Klein–Gordon levels of a spinless particle in a Woods–Saxon well, from both sides

In the continuum in two dimensions (ħ = c = 1, unit mass), (E − V)²ψ = (1 − ∇²)ψ with V = −2/(1 + e^(r − 3)). Bound the lowest positive E for |m| = 2, |m| = 3 and |m| = 4. Errors are relative to the binding energy 1 − E.

Bounds are rounded outwards (lower ones down, upper ones up). Errors come from the printed numbers.

In each sector, and for any φ(r), completing a square gives 1 − ∇² ≥ M = 1 + φ′ + (2|m| + 1)φ/r − φ². A solution needs (E − V)² ≥ M somewhere, and V ≤ 0, so E ≥ inf L with L = V + √M. From above, a trial energy E < 1 is at or above the level once ⟨(E − V)²⟩ ≥ 1 + ⟨p²⟩ in some state, so any reduced radial function u gives E ≤ ⟨V⟩ + √(1 + ⟨p²⟩ − ⟨V²⟩ + ⟨V⟩²). From a simple start, and with coefficients from convex optimization, each step adds the term that does best and can be rounded and proved in interval arithmetic, with near ties going to the shorter formula. A few of the others, picked by rank, are compared with it, using unrounded and uncertified optima. The tables give L at a few radii, the lower bound's error, and the time to round and prove it. Errors are measured from the middle of a validated node count's interval.

Take |m| = 2.
1. With φ = 0.99, M = 4.95/r + 0.0199 and L ≥ 0.117, tightest at r ≈ 2.0.
2. Adding r/(25 + r²) removes 74% of the error. That gain would be 99% as large with r e^(−0.2r) and 3.5% with r/√(0.25 + r²). With φ = 0.07 + 13.6r/(25 + r²), M = 0.35/r + 0.9951 + 81.6/(25 + r²) − 1.904r/(25 + r²) − 212.16r²/(25 + r²)² and L ≥ 0.222, tightest at r ≈ 1.8 and 7.2.
3. Adding 1/(5 + r) removes 59% of the error. That gain would be 99% as large with r/(2 + r) and 24% with r/(0.2 + r). With φ = −0.96 + 19.5r/(25 + r²) + 4.81/(5 + r), M = −4.8/r + 0.0784 + 24.05/(r(5 + r)) + 9.2352/(5 + r) + 117/(25 + r²) + 37.44r/(25 + r²) − 27.9461/(5 + r)² − 187.59r/((5 + r)(25 + r²)) − 419.25r²/(25 + r²)² and L ≥ 0.244, tightest at r ≈ 2.2 and 5.7.
4. Adding r/(10 + r) removes 85% of the error. That gain would be 74% as large with r e^(−0.2r) and 6.3% with r/√(4 + r²). With φ = −16 + 40.7r/(25 + r²) + 81.71/(5 + r) + 15.56r/(10 + r), φ′ + 5φ/r = −80/r + 81.4(75 + 2r²)/(25 + r²)² + 81.71(25 + 4r)/(r(5 + r)²) + 77.8(12 + r)/(10 + r)² and L ≥ 0.2569, tightest at r ≈ 1.2 and 2.5.
A node count gives 0.259235 < E < 0.259236.
step | L(0.9) | L(1.5) | L(2.2) | L(3) | L(4) | error | time
1 | 0.568 | 0.187 | 0.127 | 0.292 | 0.583 | 19% | 30 ms
2 | 0.273 | 0.229 | 0.231 | 0.301 | 0.394 | 5.0% | 70 ms
3 | 0.281 | 0.262 | 0.245 | 0.269 | 0.305 | 2.1% | 0.3 s
4 | 0.2694 | 0.2583 | 0.2576 | 0.2592 | 0.2597 | 0.32% | 0.3 s
u = r^(5/2) e^(−1.2r) has ⟨p²⟩ = 1.44, ⟨V⟩ ≈ −1.21921 and ⟨V²⟩ ≈ 1.65776, so the root is about 1.50622 and E ≤ 0.288 (3.9%). u = r^(5/2) e^(−1.94√(r² + 9)) has ⟨p²⟩ ≈ 1.426425, ⟨V⟩ ≈ −1.261304 and ⟨V²⟩ ≈ 1.704225, so the root is about 1.520884 and E ≤ 0.25958 (0.047%). The Schrödinger level, near 0.4293 with its rest mass, is too high by about 23%.

Take |m| = 3.
1. With φ = 0.9, M = 6.3/r + 0.19 and L ≥ 0.364, tightest at r ≈ 2.1.
2. Adding r e^(−0.2r) removes 77% of the error. That gain would be 96% as large with r/(25 + r²). The constant drops out. With φ = 0.82r e^(−0.2r), M = 1 + 6.56e^(−0.2r) − 0.164r e^(−0.2r) − 0.6724r²e^(−0.4r) and L ≥ 0.528, tightest at r ≈ 2.1 and 7.5.
3. Adding r/(2 + r) removes 37% of the error. That gain would be 89% as large with r/√(100 + r²). With φ = 1.15r e^(−0.2r) − 0.79r/(2 + r), M = 1 + 9.2e^(−0.2r) − 0.23r e^(−0.2r) − 6.32/(2 + r) − 1.3225r²e^(−0.4r) + 1.817r²e^(−0.2r)/(2 + r) + 0.79r/(2 + r)² − 0.6241r²/(2 + r)² and L ≥ 0.546, tightest at r ≈ 2.3.
A node count gives 0.576255 < E < 0.576256.
step | L(1) | L(1.9) | L(2.6) | L(3.4) | L(5) | error | time
1 | 0.786 | 0.372 | 0.419 | 0.627 | 0.966 | 50% | 30 ms
2 | 0.644 | 0.534 | 0.546 | 0.628 | 0.676 | 11% | 60 ms
3 | 0.660 | 0.559 | 0.553 | 0.607 | 0.618 | 7.1% | 0.1 s
u = r^(7/2) e^(−1.4r) has ⟨p²⟩ = 1.96, ⟨V⟩ ≈ −1.0735 and ⟨V²⟩ ≈ 1.3254, so the root is about 1.6694 and E ≤ 0.596 (4.7%). u = r^(7/2) e^(−1.89√(r² + 6.25)) has ⟨p²⟩ ≈ 1.908681, ⟨V⟩ ≈ −1.089505 and ⟨V²⟩ ≈ 1.318672, so the root is about 1.666442 and E ≤ 0.57694 (0.16%).

Take |m| = 4.
1. With φ = 0.83, M = 7.47/r + 0.3111 and L ≥ 0.544, tightest at r ≈ 2.1 and ∞.
2. Adding r e^(−0.2r) removes 75% of the error. That gain would be 93% as large with e^(−0.1r). The constant drops out. With φ = 0.817r e^(−0.2r), M = 1 + 8.17e^(−0.2r) − 0.1634r e^(−0.2r) − 0.667489r²e^(−0.4r) and L ≥ 0.785, tightest at r ≈ 2.1 and 8.5.
3. Adding r e^(−0.1r) removes 67% of the error. That gain would be 97% as large with r/(100 + r²). With φ = 1.3r e^(−0.2r) − 0.263r e^(−0.1r), M = 1 − 2.63e^(−0.1r) + 0.0263r e^(−0.1r) + 13e^(−0.2r) − 0.26r e^(−0.2r) − 0.069169r²e^(−0.2r) + 0.6838r²e^(−0.3r) − 1.69r²e^(−0.4r) and L ≥ 0.839, tightest at r ≈ 2.8 and 6.6.
A node count gives 0.86599 < E < 0.86600.
step | L(1) | L(2.2) | L(2.9) | L(3.9) | L(6) | error | time
1 | 1.028 | 0.545 | 0.649 | 0.914 | 1.153 | 240% | 30 ms
2 | 0.904 | 0.786 | 0.834 | 0.945 | 0.898 | 60% | 70 ms
3 | 1.135 | 0.866 | 0.840 | 0.880 | 0.848 | 20% | 90 ms
u = r^(9/2) e^(−1.5r) has ⟨p²⟩ = 9/4 = 2.25, ⟨V⟩ ≈ −0.8781 and ⟨V²⟩ ≈ 0.9433, so the root is about 1.7544 and E ≤ 0.877 (8.2%). u = r⁶ e^(−2.02r) has ⟨p²⟩ = 10201/4400 ≈ 2.31841, ⟨V⟩ ≈ −0.91580 and ⟨V²⟩ ≈ 0.97822, so the root is about 1.78294 and E ≤ 0.8672 (0.90%).

Without the node counts, the best bounds above put the steps from one of these levels to the next between 0.286 and 0.321, and between 0.262 and 0.322.